The ground-state spin of spins 3/2 on a gyroelongated hexagonal pyramid

All 13 sites have spin s = 3/2. H = Σ J Sᵢ·Sⱼ over 30 bonds:
J = 2 on 1–2, 1–6, 2–3, 3–4, 4–5, 5–6
J = 1 on 1–13, 2–13, 3–13, 4–13, 5–13, 6–13, 7–8, 7–12, 8–9, 9–10, 10–11, 11–12
J = −1 on 1–7, 1–8, 2–8, 2–9, 3–9, 3–10, 4–10, 4–11, 5–11, 5–12, 6–7, 6–12
Without diagonalizing, which total spin from 1/2 to 39/2 has the least energy E(S)? M is the total Sᶻ.

Bounds are rounded outwards (lower ones down, upper ones up). Differences and the percentage come from the printed bounds.

Lieb–Mattis fails on the loop 1–2–8–1, with its 1 antiferromagnetic bond. A best collinear state turns 2, 4, 6, 7, 9, 11 down and frustrates 9 bonds, for an energy −81 + 2×20.25 = −40.5 and |M| = 3/2.

S(A) sums the spins on the sites A, and a ⊗ b → c gives the sizes of two spins and of their sum. In a coupled state Sᵢ acts as gᵢS(A) (projection theorem), with g = 1 at first. Joining A to B adds the energy K times the product S(A)·S(B), where K = Σ J gᵢgⱼ over the bonds between them:
  Align S(2,6) to 3: g = 1/2.
  Align S(3,5) to 3: g = 1/2.
  Align S(7,11) to 3: g = 1/2.
  Align S(8,10) to 3: g = 1/2.
  S(7,11) with S₁₂, 3 ⊗ 3/2 → 3/2: product (3.75 − 12 − 3.75)/2 = −6, K = 2×1×(1/2) = 1, energy −6; g scales by (12 − 6)/3.75 = 8/5 and −3/5.
  S(3,5) with S₄, 3 ⊗ 3/2 → 3/2: product (3.75 − 12 − 3.75)/2 = −6, K = 2×2×(1/2) = 2, energy −12; g scales by (12 − 6)/3.75 = 8/5 and −3/5.
  S(7,11,12) with S₉, 3/2 ⊗ 3/2 → 3: product (12 − 3.75 − 3.75)/2 = 2.25, K = 0, energy 0; g scales by 1/2 and 1/2.
  S₁ with S(3,4,5), 3/2 ⊗ 3/2 → 3: product (12 − 3.75 − 3.75)/2 = 2.25, K = 0, energy 0; g scales by 1/2 and 1/2.
  S(1,3,4,5) with S(2,6), 3 ⊗ 3 → 1: product (2 − 12 − 12)/2 = −11, K = 2×2×(1/2)×(1/2) + 2×2×(2/5)×(1/2) = 1.8, energy −19.8; g scales by 1/2 and 1/2.
  S(7,9,11,12) with S(8,10), 3 ⊗ 3 → 0: product (0 − 12 − 12)/2 = −12, K = 2×1×(2/5)×(1/2) + 2×1×(1/2)×(1/2) = 0.9, energy −10.8.
  S(1…6) with S₁₃, 1 ⊗ 3/2 → 1/2: product (0.75 − 2 − 3.75)/2 = −2.5, K = 3×1×(1/4) + 2×1×(1/5) + 1×(−3/20) = 1, energy −2.5.
So min E ≤ −6 − 12 − 19.8 − 10.8 − 2.5 = −51.1, with S = 1/2 carried by S(1…6,13). A matrix-product state certifies E(1/2) ≤ −53.798. Any sector with a lower bound above that is out.

Split H − 6.9M into solvable pieces and their symmetry images, whose minima add up to a lower bound. M′ is a piece's own M:
  1.5 S₁·S₂ − 2.3M′ is least at 3/2 ⊗ 3/2 → 1: 1.5×(−2.75) − 2.3×1 = −6.425; likewise S₁·S₆, S₂·S₃, S₃·S₄, S₄·S₅ and S₅·S₆
  −S₁·S₇ is least at 3/2 ⊗ 3/2 → 3: −2.25 [12 images]
  0.5 S₇·S(8,12) − 2.3M′ is least at 3/2 ⊗ 3 → 9/2: 0.5×4.5 − 2.3×(9/2) = −8.1; likewise S₈·S(7,9), S₉·S(8,10), S₁₀·S(9,11), S₁₁·S(10,12) and S₁₂·S(7,11)
  0.25 S(1,2,13)² − 1.15M′ is least at spin 3/2: 0.25×3.75 − 1.15×(3/2) = −0.7875; likewise S(1,6,13)², S(2,3,13)², S(3,4,13)², S(4,5,13)² and S(5,6,13)²
Bonds in several pieces get their full J: 1.5 + 0.5 = 2 on 1–2; 2×0.5 = 1 on 1–13, 7–8 (and bonds equivalent by symmetry). The pieces' fields total 2×2.3 + 2×1.15 = 6.9 on 1…6; 3×2.3 = 6.9 on 7…12; 6×1.15 = 6.9 on 13. Subtract the squares' s(s+1) terms, 16.875. The sum is −6×6.425 − 12×2.25 − 6×8.1 − 6×0.7875 − 16.875 = −135.75, so at M = S, E(S) ≥ −135.75 + 6.9S. That reaches −53.798 at S ≈ 11.88, and excludes S ≥ 25/2.

A moment bound minimizes ⟨H⟩ requiring only ⟨O†O⟩ ≥ 0 for spin polynomials O of a given degree (at degree 3, scalars and vectors on connected sites), and that S² acts as S(S+1) in the moments used. Optimality adds two facts about a sector's lowest state: ⟨[H, Sᵢ·Sⱼ×Sₖ]⟩ = 0, and ⟨[O, [H, O]]⟩ ≥ 0 for O = Σ c Sᵢ·Sⱼ. Certified bounds on E(S) (costs are for S = 1/2), with a dash where one wasn't run:
S | multiplets | degree 1 (11 moments, <0.1 s) ≥ | degree 2 (308, 0.3 s) ≥ | + optimality (308, 0.5 s) ≥ | + degree 3 (2838, 14 s) ≥ | trial ≤
1/2 | 369,512 | −69.093 | −54.714 | −54.552 | −54.014 | −53.798
3/2 | 679,172 | −68.829 | −54.189 | −54.009 | −53.463 | −53.037
5/2 | 884,520 | −68.264 | −53.247 | – | – | –
7/2 | 966,602 | −67.407 | −51.929 | – | – | –
9/2 | 933,712 | −66.256 | −50.286 | – | – | –
11/2 | 815,112 | −64.814 | −48.320 | – | – | –
13/2 | 649,936 | −63.080 | −46.030 | – | – | –
15/2 | 475,696 | −61.055 | −43.417 | – | – | –
17/2 | 320,112 | −58.737 | −40.482 | – | – | –
19/2 | 197,912 | −56.128 | −37.226 | – | – | –
21/2 | 112,112 | −53.227 | – | – | – | –
23/2 | 57,915 | −50.034 | – | – | – | –
The spins not listed are already excluded.

Degree 1 removes S = 21/2 and 23/2; degree 2 removes S = 5/2 to 19/2; optimality removes none; degree 3 removes S = 3/2. E(1/2) is enclosed to 0.216 (0.40% of 53.798). So the ground state has S = 1/2, and not the collinear 3/2. The lowest level of another spin lies between −53.463 + 53.798 = 0.335 and −53.037 + 54.014 = 0.977 higher.

Uncertified, symmetrized ⟨Sᵢ·Sⱼ⟩ at S = 1/2 in the last relaxation (trial state in brackets), for one bond of each symmetry class: −2.73 (−2.75) on 1–2, 0.12 (0.09) on 1–7, −0.45 (−0.41) on 1–13, −2.85 (−2.86) on 7–8.